Tsirelson's bound for a Bell operator with 6 + 4 observables

Hermitian operators Aᵢ on one system and Bⱼ on another all square to 1. Let E₀ be the least mean of H over all such operators and all states. Does the bound for numbers ±1 still hold?
  (a) H = A₁(B₁ + B₂) + A₂(B₁ − B₂ + B₄) + A₃(B₁ − B₂ − B₄) + A₄(B₁ − B₃ + B₄) + A₅(B₂ − B₃) + A₆(B₂ + B₃)
  (b) H = A₁(B₁ + B₂) + A₂(B₁ + B₂ + B₄) + A₃(B₁ − B₂ + B₄) + A₄(B₁ − B₃ − B₄) + A₅(B₂ − B₃) + A₆(B₂ − B₃)
  (c) H = A₁(B₁ + B₂) + A₂(B₁ + B₂ − B₄) + A₃(B₁ − B₂ − B₄) + A₄(B₁ + B₃ − B₄) + A₅(B₂ − B₃) + A₆(B₂ + B₃)

Bounds are rounded outwards (lower ones down, upper ones up). Percentages come from the rounded numbers as printed.

(a) Write H = Σ AᵢCᵢ. With numbers ±1, the best A's give −Σ|Cᵢ|, and B₁ = 1 loses nothing. The signs of the B's give Σ|Cᵢ| = 7 for ++++, 7 for +++−, 9 for ++−+, 7 for ++−−, 7 for +−++, 7 for +−+−, 9 for +−−+, 7 for +−−−. So classically H ≥ −9.

For operators, with braces for anticommutators,
  C₁² = 2 + {B₁, B₂}
  C₂² = 3 − {B₁, B₂} + {B₁, B₄} − {B₂, B₄}
  C₃² = 3 − {B₁, B₂} − {B₁, B₄} + {B₂, B₄}
  C₄² = 3 − {B₁, B₃} + {B₁, B₄} − {B₃, B₄}
  C₅² = 2 − {B₂, B₃}
  C₆² = 2 + {B₂, B₃}
Weights are chosen roughly in proportion to 1/√⟨Cᵢ²⟩ at a numerical minimum of ⟨H⟩. The anticommutators cancel or fit into squares: W = 6C₁² + 3C₂² + 4C₃² + 2C₄² + 5C₅² + 5C₆² = 59 − {B₁, B₂} − 2{B₁, B₃} + {B₁, B₄} + {B₂, B₄} − 2{B₃, B₄} = 70 − [(B₁ + B₂ − B₄)² + 2(B₁ + B₃)² + 2(B₃ + B₄)²] ≤ 70. As ⟨AᵢCᵢ⟩² ≤ ⟨Cᵢ²⟩, Cauchy–Schwarz gives ⟨H⟩² ≤ (1/6 + 1/3 + 1/4 + 1/2 + 1/5 + 1/5)·70 = 231/2, and E₀ ≥ −√462/2 ≥ −10.7471.

In a singlet, spin components along unit vectors a and b have the mean product −a·b, so an Aᵢ along Cᵢ gives minus its length. With Pauli matrices Z and X, take B₁ = Z, B₂ = −(5/13)Z − (12/13)X, B₃ = −(12/13)Z + (5/13)X, B₄ = (4/5)Z − (3/5)X. Then
  C₁ = (8/13)Z − (12/13)X, of length 4√13/13
  C₂ = (142/65)Z + (21/65)X, of length √20605/65
  C₃ = (38/65)Z + (99/65)X, of length √11245/65
  C₄ = (177/65)Z − (64/65)X, of length √1417/13
  C₅ = (7/13)Z − (17/13)X, of length √2
  C₆ = −(17/13)Z − (7/13)X, of length √2
and ⟨H⟩ ≤ −10.6732, which breaks the classical bound.

Hence −10.7471 ≤ E₀ ≤ −10.6732, a gap of 4.4% of the trial state's violation of the classical bound (10.6732 − 9 = 1.6732).

(b) The signs of the B's give Σ|Cᵢ| = 7 for ++++, 5 for +++−, 11 for ++−+, 11 for ++−−, 9 for +−++, 7 for +−+−, 5 for +−−+, 5 for +−−−. So classically H ≥ −11.

For operators,
  C₁² = 2 + {B₁, B₂}
  C₂² = 3 + {B₁, B₂} + {B₁, B₄} + {B₂, B₄}
  C₃² = 3 − {B₁, B₂} + {B₁, B₄} − {B₂, B₄}
  C₄² = 3 − {B₁, B₃} − {B₁, B₄} + {B₃, B₄}
  C₅² = 2 − {B₂, B₃}
  C₆² = 2 − {B₂, B₃}
Then W = 4C₁² + 4C₂² + 5C₃² + 4C₄² + 4C₅² + 4C₆² = 63 + 3{B₁, B₂} − 4{B₁, B₃} + 5{B₁, B₄} − 8{B₂, B₃} − {B₂, B₄} + 4{B₃, B₄} = 97 − [(4/3)(B₁ + 2B₂ + 3B₃ − B₄)² + (1/24)(−11B₁ + 11B₂ + 8B₄)² + (5/8)(B₁ − B₂)²] ≤ 97. So ⟨H⟩² ≤ (1/4 + 1/4 + 1/5 + 1/4 + 1/4 + 1/4)·97 = 2813/20, and E₀ ≥ −11.8596.

Take B₁ = Z, B₂ = (4/5)Z + (3/5)X, B₃ = −(4/5)Z − (3/5)X, B₄ = (5/13)Z − (12/13)X. Then
  C₁ = (9/5)Z + (3/5)X, of length 3√10/5
  C₂ = (142/65)Z − (21/65)X, of length √20605/65
  C₃ = (38/65)Z − (99/65)X, of length √11245/65
  C₄ = (92/65)Z + (99/65)X, of length √18265/65
  C₅ = (8/5)Z + (6/5)X, of length 2
  C₆ = (8/5)Z + (6/5)X, of length 2
and ⟨H⟩ ≤ −11.8163, which breaks the classical bound.

Hence −11.8596 ≤ E₀ ≤ −11.8163, a gap of 5.3% of the trial state's violation of the classical bound (11.8163 − 11 = 0.8163).

(c) The signs of the B's give Σ|Cᵢ| = 7 for ++++, 11 for +++−, 7 for ++−+, 9 for ++−−, 5 for +−++, 9 for +−+−, 5 for +−−+, 7 for +−−−. So classically H ≥ −11.

For operators,
  C₁² = 2 + {B₁, B₂}
  C₂² = 3 + {B₁, B₂} − {B₁, B₄} − {B₂, B₄}
  C₃² = 3 − {B₁, B₂} − {B₁, B₄} + {B₂, B₄}
  C₄² = 3 + {B₁, B₃} − {B₁, B₄} − {B₃, B₄}
  C₅² = 2 − {B₂, B₃}
  C₆² = 2 + {B₂, B₃}
Then W = 3C₁² + 2C₂² + 3C₃² + 2C₄² + 4C₅² + 3C₆² = 41 + 2{B₁, B₂} + 2{B₁, B₃} − 7{B₁, B₄} − {B₂, B₃} + {B₂, B₄} − 2{B₃, B₄} = 64 − [(−2B₁ + B₂ + B₃ − B₄)² + 5(B₁ + B₄)² + 3(B₃ + B₄)²] ≤ 64. So ⟨H⟩² ≤ (1/3 + 1/2 + 1/3 + 1/2 + 1/4 + 1/3)·64 = 144, and E₀ ≥ −12.

Take B₁ = Z, B₂ = (1/2)Z + (√3/2)X, B₃ = Z, B₄ = −Z. Then
  C₁ = (3/2)Z + (√3/2)X, of length √3
  C₂ = (5/2)Z + (√3/2)X, of length √7
  C₃ = (3/2)Z − (√3/2)X, of length √3
  C₄ = 3Z, of length 3
  C₅ = −(1/2)Z + (√3/2)X, of length 1
  C₆ = (3/2)Z + (√3/2)X, of length √3
and ⟨H⟩ = −4 − 3√3 − √7 ≤ −11.8419, which breaks the classical bound.

Hence −12 ≤ E₀ ≤ −11.8419, a gap of 19% of the trial state's violation of the classical bound (11.8419 − 11 = 0.8419).